Binary alloy on the hcp lattice, with V₁, V₁′, V₂ and W

The infinite hcp lattice consists of the integer points (x, y, z) with x − y ≡ 0 mod 3 for even z and x − y ≡ 1 mod 3 for odd z, with metric R² = x² + xy + y² + 2z². Each site has an occupation n = 0 or 1, and H = Σ V nᵢnⱼ + Σ W nᵢnⱼnₖ, counting each pair once, with couplings labelled by symmetry class. A solute atom has n = 1, and a host atom n = 0. W acts on every image of the equilateral triangle (0,0,0), (1,1,0), (−1,2,0) (1 per site).

class | R² | example | pairs per site
1 | 3 | (0,0,0) to (1,1,0), Δz = 0 | 3
1′ | 3 | (0,0,0) to (1,0,1), Δz = ±1 | 3
2 | 6 | (0,0,0) to (0,2,1) | 3

Bound the least energy per site E₀ at each concentration θ from 0 to 1/2, for (V₁, V₁′, V₂, W) = (10, 9, 3, −5).

With spatial averages θ = ⟨n⟩, P = ⟨nᵢnⱼ⟩ and T = ⟨nᵢnⱼnₖ⟩, the energy per site is E = 3V₁P₁ + 3V₁′P₁′ + 3V₂P₂ + WT. An inequality that holds in every state of a small cluster can be averaged over all the cluster's symmetry images. That makes it a linear constraint on these moments in any configuration, periodic or not. Below, a, b, c, … are the values on a cluster's sites, in order, and brackets give the classes of their pairs. Coexisting domains of two structures attain the chord between their points (θ, E). Kanamori's method proves a chord to be E₀ by writing E minus the chord as a sum of nonnegative terms.

For (10, 9, 3, −5), E = 30P₁ + 27P₁′ + 9P₂ − 5T. A search of periodic cells suggests these structures, with moments (θ, P₁, P₁′, P₂, T):
I: the pure host; (0, 0, 0, 0, 0); E = 0
II: solute atoms only where 2x + 3z ≡ 0 mod 6 (6-site cell, space group P-62m); (1/6, 0, 0, 0, 0); E = 0
III: solute atoms only where y + 2z ≡ 0 mod 4 (8-site cell, space group Pmmn); (1/4, 0, 0, 1/6, 0); E = 3/2
IV: solute atoms only where x ≡ 0 mod 3 (6-site cell, space group Cmcm); (1/3, 0, 1/9, 1/9, 0); E = 4
V: solute atoms only where 4x − y ≡ 0, 3, 7, 10, 16, 18 mod 24 (16-site cell, space group Cmcm); (3/8, 1/8, 1/24, 1/6, 1/8); E = 23/4
VI: solute atoms only at (1,−2,0), (2,−1,0), (−3,0,0), (0,0,0), (0,3,0), (1,4,0), (4,0,1), (−1,1,1), (2,1,1), (5,1,1), (3,2,1), (4,3,1), with periods (0,0,2), (7,−2,0), (−2,7,0) (30-site cell, space group Cmcm); (2/5, 1/5, 1/45, 7/45, 1/5); E = 7
VII: solute atoms only at (−1,−1,0), (0,0,0), (3,0,0), (4,1,0), (2,2,0), (1,4,0), (0,6,0), (1,−3,1), (2,−2,1), (1,0,1), (0,2,1), (4,3,1), (−1,4,1), (2,4,1), with periods (0,0,2), (6,0,0), (−4,8,0) (32-site cell, space group Pmmn); (7/16, 11/48, 1/24, 5/24, 3/16); E = 143/16
VIII: solute atoms only where z ≡ 0 mod 2 (2-site cell, space group P-6m2); (1/2, 1/2, 0, 0, 1/2); E = 25/2

On the equilateral triangle a (0,0,0), b (1,1,0), c (−1,2,0) [all pairs in class 1; abc in T], ⟨ab(1−c) + ac(1−b) + bc(1−a)⟩ = 3P₁ − 3T, so L₁ = P₁ − T ≥ 0.
Chord I–II is exact, as E = 5L₁ + 25P₁ + 27P₁′ + 9P₂ ≥ 0.
On the regular octahedron a (0,0,0), b (1,1,0), c (−1,2,0), d (1,0,1), e (−1,1,1), f (0,2,1), add these lines, whose means follow the arrows:
  −(a + b + c + d + e + f) → −6θ
  ab + ac + bc + de + df + ef → 6P₁
  ad + ae + bd + bf + ce + cf → 6P₁′
  af + be + cd → 3P₂
  −(abc + def) → −2T
Over 2⁶ states the least sum is −1, so L₂ = 1 − 6θ + 6P₁ + 6P₁′ + 3P₂ − 2T ≥ 0.
Chord II–III is exact, as E − (18θ − 3) = 3L₂ + 12P₁ + 9P₁′ + T ≥ 0.
On the regular tetrahedron a (2,−1,0), b (0,0,0), c (1,1,0), d (1,0,1) [ab, ac, bc in class 1; ad, bd, cd in 1′], the integer N = a+b+c+d has ⟨N⟩ = 4θ and ⟨N²⟩ = 4θ + 6P₁ + 6P₁′, so (N−1)(N−2) ≥ 0 gives L₃ = 1 − 4θ + 3P₁ + 3P₁′ ≥ 0.
Chord III–IV is exact, as E − (30θ − 6) = 3L₂ + 3L₃ + 3P₁ + T ≥ 0.
On the regular octahedron a (0,0,0), b (1,1,0), c (−1,2,0), d (1,0,1), e (−1,1,1), f (0,2,1) [ab, ac, bc, de, df, ef in 1; ad, ae, bd, bf, ce, cf in 1′; af, be, cd in 2], N = a+b+c+d+e+f has ⟨N⟩ = 6θ and ⟨N²⟩ = 6θ + 12P₁ + 12P₁′ + 6P₂, so (N−2)(N−3) ≥ 0 gives L₄ = 1 − 4θ + 2P₁ + 2P₁′ + P₂ ≥ 0.
Chord IV–V is exact, as E − (42θ − 10) = 3L₁ + L₂ + 3L₃ + 6L₄ ≥ 0.
On a (2,−1,0), b (0,0,0), c (3,0,0), d (1,1,0), e (−1,2,0), f (2,2,0), g (0,3,0), k (3,−1,1), l (1,0,1), m (−1,1,1), o (2,1,1), p (0,2,1), r (1,3,1), add:
  −2(k + m + r) − 3(a + b + c + e + f + g) − 4(l + o + p) − 7d → −43θ
  2(ab + ad + bd + cd + cf + de + df + dg + eg) + ac + be + fg + kl + ko + lm + lo + lp + mp + op + or + pr → 30P₁
  2(al + bl + co + dl + do + dp + ep + fo + gp) + ak + bm + ck + em + fr + gr → 24P₁′
  dk + dm + dr → 3P₂
  −(klo + lmp + opr) − 2(acd + bde + dfg) → −9T
Over 2¹³ states the least sum is −12, so L₅ = 12 − 43θ + 30P₁ + 24P₁′ + 3P₂ − 9T ≥ 0.
Chord V–VI is exact, as E − (50θ − 13) = (1/4)L₂ + (27/4)L₄ + (1/2)L₅ ≥ 0.
On the sites of L₂, add:
  −3(a + b + c + d + e + f) → −18θ
  2(ab + ac + bc + de + df + ef) → 12P₁
  ad + ae + bd + bf + ce + cf → 6P₁′
  af + be + cd → 3P₂
  −2(abc + def) → −4T
Over 2⁶ states the least sum is −5, so L₆ = 5 − 18θ + 12P₁ + 6P₁′ + 3P₂ − 4T ≥ 0.
On a cluster of 18 sites, optimized weights (not listed), checked on all 2¹⁸ states, give L₇ = 29 − 87θ + 66P₁ + 72P₁′ − 12P₂ − 33T ≥ 0.
Chord VI–VII is not proved: E − ((155/3)θ − 397/29) = (19/116)L₁ + (1849/232)L₄ + (47/174)L₅ + (57/232)L₆ + (5/116)L₇ ≥ 0 falls 2/87 short, at moments (12/29, 7/29, 1/87, 13/87, 7/29) for which no structure was found.
On (0,0,0), (1,1,0), (1,0,1) [ab in 1; ac, bc in 1′], (a+b+c−1)(a+b+c−2) ≥ 0 gives L₈ = 1 − 3θ + P₁ + 2P₁′ ≥ 0.
Chord VII–VIII is exact, as E − (57θ − 16) = (21/4)L₄ + (5/4)L₆ + (9/2)L₈ ≥ 0.

The formation energies E − 61θ are −61/6 (II), −55/4 (III), −49/3 (IV), −137/8 (V), −87/5 (VI), −71/4 (VII) and −18 (VIII). A linear program at fixed θ also bounds E₀, starting from the range that the one-site moment leaves each term alone (Fréchet's inequalities). The table gives its bound at the θ of II, III, IV, V, VI, VII and VIII as larger clusters are admitted, and the worst gap there, relative to the 27/8 by which VIII beats a random arrangement with the same θ, which has E = 127/8.

θ | 1/6 | 1/4 | 1/3 | 3/8 | 2/5 | 7/16 | 1/2 | gap
each term alone (Fréchet) | −5/6 | −5/4 | −5/3 | −15/8 | −2 | −35/16 | −5/2 | 444%
plus L on ≤ 3 sites | 0 | 0 | 0 | 27/16 | 27/10 | 135/32 | 27/4 | 170%
plus L on ≤ 4 sites | 0 | 0 | 25/9 | 25/6 | 5 | 51/8 | 26/3 | 114%
plus L on ≤ 6 sites | 0 | 3/2 | 4 | 23/4 | 34/5 | 143/16 | 25/2 | 5.9%
plus L on ≤ 13 sites | 0 | 3/2 | 4 | 23/4 | 7 | 143/16 | 25/2 | 0
plus L on ≤ 18 sites | 0 | 3/2 | 4 | 23/4 | 7 | 143/16 | 25/2 | 0

The searches whose results were kept took 4 s.